Bottom of the lowest band, from local energies, in a body-centred tetragonal lattice with space group I4₁cd

A particle in the infinite continuum has H = −∇² + V, where

V = 12 C₁ − 10 C₂
C₁ = cos x cos y cos 2z
C₂ = sin 2x sin y cos z − sin x sin 2y sin z

The coordinates are the phases bᵢ·r of the conventional cell's reciprocal basis, so ∇² = ∂x² + ∂y² + 0.75∂z², with energies in units of ħ²b₁²/2m. Reciprocal vectors G = (h, j, l) have integer entries with h + j + l even, and |G|² = h² + j² + 0.75l². Bound the least energy E₀, which is measured from V's mean.

Bounds are rounded outwards (lower ones down, upper ones up). Percentages come from the printed numbers.

Term by term V ≥ −(12×1 + 10×2) = −32, and subdividing the cell proves V ≥ v = −14.2. To improve on E₀ ≥ −14.2, write H = (∇ + ∇S)†·(∇ + ∇S) + ε, with S real and periodic. Here ε = V + ∇²S − |∇S|² is the local energy of exp(−S). The first term is nonnegative and annihilates exp(−S), so min ε ≤ E₀ ≤ max ε (Barta).

Build S from C₁ and C₂. Each symmetrized wave C below has −∇²C = tC, so its coefficient in ∇Cᵢ·∇Cⱼ is that in CᵢCⱼ times (tᵢ + tⱼ − t)/2.

wave | t | size at most
C₁ | 5 | 1
C₂ | 5.75 | 2
C₃ = cos 2x + cos 2y | 4 | 2
C₄ = cos x cos y sin 2z | 5 | 1
C₅ = sin 2x sin y sin z + sin x sin 2y cos z | 5.75 | 2
C₆ = cos 2x cos 2z − cos 2y cos 2z | 7 | 2
C₇ = cos 2x cos 2y | 8 | 1
C₈ = sin 2x sin y sin 3z − sin x sin 2y cos 3z | 11.75 | 2
C₉ = cos 4z | 12 | 1
C₁₀ = cos 3x cos y sin 2z + cos x cos 3y sin 2z | 13 | 2
C₁₁ = sin 3x sin 2y cos z + sin 2x sin 3y sin z | 13.75 | 2
C₁₂ = cos 4x + cos 4y | 16 | 2
C₁₃ = cos 2x cos 4z + cos 2y cos 4z | 16 | 2
C₁₄ = cos 4x cos 2z − cos 4y cos 2z | 19 | 2
C₁₅ = sin 3x sin 2y cos 3z − sin 2x sin 3y sin 3z | 19.75 | 2
C₁₆ = cos 4x cos 2y + cos 2x cos 4y | 20 | 2
C₁₇ = cos 2x cos 2y cos 4z | 20 | 1
C₁₈ = cos 3x cos 3y sin 2z | 21 | 1
C₁₉ = cos 4x cos 2y cos 2z − cos 2x cos 4y cos 2z | 23 | 2

C₁² = 1/8 + (1/8) C₃ + (1/8) C₇ + (1/8) C₉ + (1/8) C₁₃ + (1/8) C₁₇, so |∇C₁|² = 5/8 + (3/8) C₃ + (1/8) C₇ − (1/8) C₉ − (3/8) C₁₃ − (5/8) C₁₇
C₁C₂ = (1/8) C₅ − (1/8) C₈ + (1/8) C₁₁ + (1/8) C₁₅, so ∇C₁·∇C₂ = (5/16) C₅ + (1/16) C₈ − (3/16) C₁₁ − (9/16) C₁₅
C₂² = 1/4 − (1/8) C₃ − (1/4) C₄ + (1/8) C₆ + (1/4) C₁₀ − (1/8) C₁₂ − (1/8) C₁₄ + (1/8) C₁₆ − (1/4) C₁₈ + (1/8) C₁₉, so |∇C₂|² = 23/16 − (15/32) C₃ − (13/16) C₄ + (9/32) C₆ − (3/16) C₁₀ + (9/32) C₁₂ + (15/32) C₁₄ − (17/32) C₁₆ + (19/16) C₁₈ − (23/32) C₁₉

For S = s₁C₁ + s₂C₂, ε has mean −0.625 s₁² − 1.4375 s₂², and its terms include C₁ times 12 − 5 s₁ and C₂ times −10 − 5.75 s₂.

The coefficients 2.4 and −40/23 would make ∇²S cancel V. Tuned for a term-by-term estimate, S = 0.58 C₁ − 0.52 C₂ gives
ε = −0.59895 + 9.1 C₁ − 7.01 C₂ + 0.0006 C₃ + 0.2197 C₄ + 0.1885 C₅ − 0.07605 C₆ − 0.04205 C₇ + 0.0377 C₈ + 0.04205 C₉ + 0.0507 C₁₀ − 0.1131 C₁₁ − 0.07605 C₁₂ + 0.12615 C₁₃ − 0.12675 C₁₄ − 0.3393 C₁₅ + 0.14365 C₁₆ + 0.21025 C₁₇ − 0.3211 C₁₈ + 0.19435 C₁₉.
The waves add up to at most 26.901 in size, so E₀ ≥ −27.50, which is no better than v.

Tuned for the true minimum, S = 1.2 C₁ − 0.89 C₂ gives
ε = −2.03864375 + 6 C₁ − 4.8825 C₂ − 0.168703125 C₃ + 0.64358125 C₄ + 0.6675 C₅ − 0.222778125 C₆ − 0.18 C₇ + 0.1335 C₈ + 0.18 C₉ + 0.14851875 C₁₀ − 0.4005 C₁₁ − 0.222778125 C₁₂ + 0.54 C₁₃ − 0.371296875 C₁₄ − 1.2015 C₁₅ + 0.420803125 C₁₆ + 0.9 C₁₇ − 0.94061875 C₁₈ + 0.569321875 C₁₉.
Subdivision proves −7.49 ≤ ε ≤ 7.0 everywhere.

Since min ε is concave in S, it can be maximized numerically, and then proved by subdivision. The listed waves join S in order of their terms' sizes in the last ε above. The shortfall is measured from the upper end of −5.577 ≤ E₀ ≤ −5.576, which Ritz's method and a Schur complement give in 513 fully symmetric functions (the ground state is positive, so it has that symmetry).

waves in S | rounded coefficients of C₁, C₂ | E₀ ≥ | relative shortfall | time
C₁ and C₂ | 1.1, −0.90 | −7.48 | 34% | 1.2 s
+ C₅, C₁₅ | 1.2, −0.89 | −7.35 | 32% | 2.7 s
+ C₁₃, C₁₈, C₁₉ | 1.5, −0.95 | −7.02 | 26% | 0.6 s
+ C₄, C₁₁, C₁₄, C₁₆, C₁₇ | 1.5, −1.1 | −6.34 | 14% | 0.7 s
+ C₃, C₆, C₇, C₈, C₉, C₁₀, C₁₂ | 1.5, −1.1 | −6.13 | 9.9% | 0.7 s
+ 19 more from the previous row's ε | 1.5, −1.2 | −6.04 | 8.3% | 1.7 s

Add one wave to C₁ and C₂ and optimize again, for six of the 17 others. C₅ with a rounded coefficient of 0.024 gives E₀ ≥ −7.35 (removing 6.8% of the shortfall), C₁₃ with 0.028 gives −7.22 (14%), C₁₅ with −0.013 gives −7.35 (6.8%) and C₁₉ with 0.0065 gives −7.38 (5.3%). C₁₇ and C₁₈ each remove little or nothing.

Second-order perturbation theory gives −12²×(1/8)/5 − 10²×(1/4)/5.75 ≈ −7.948, which is provably too low, by about 43% of |E₀|.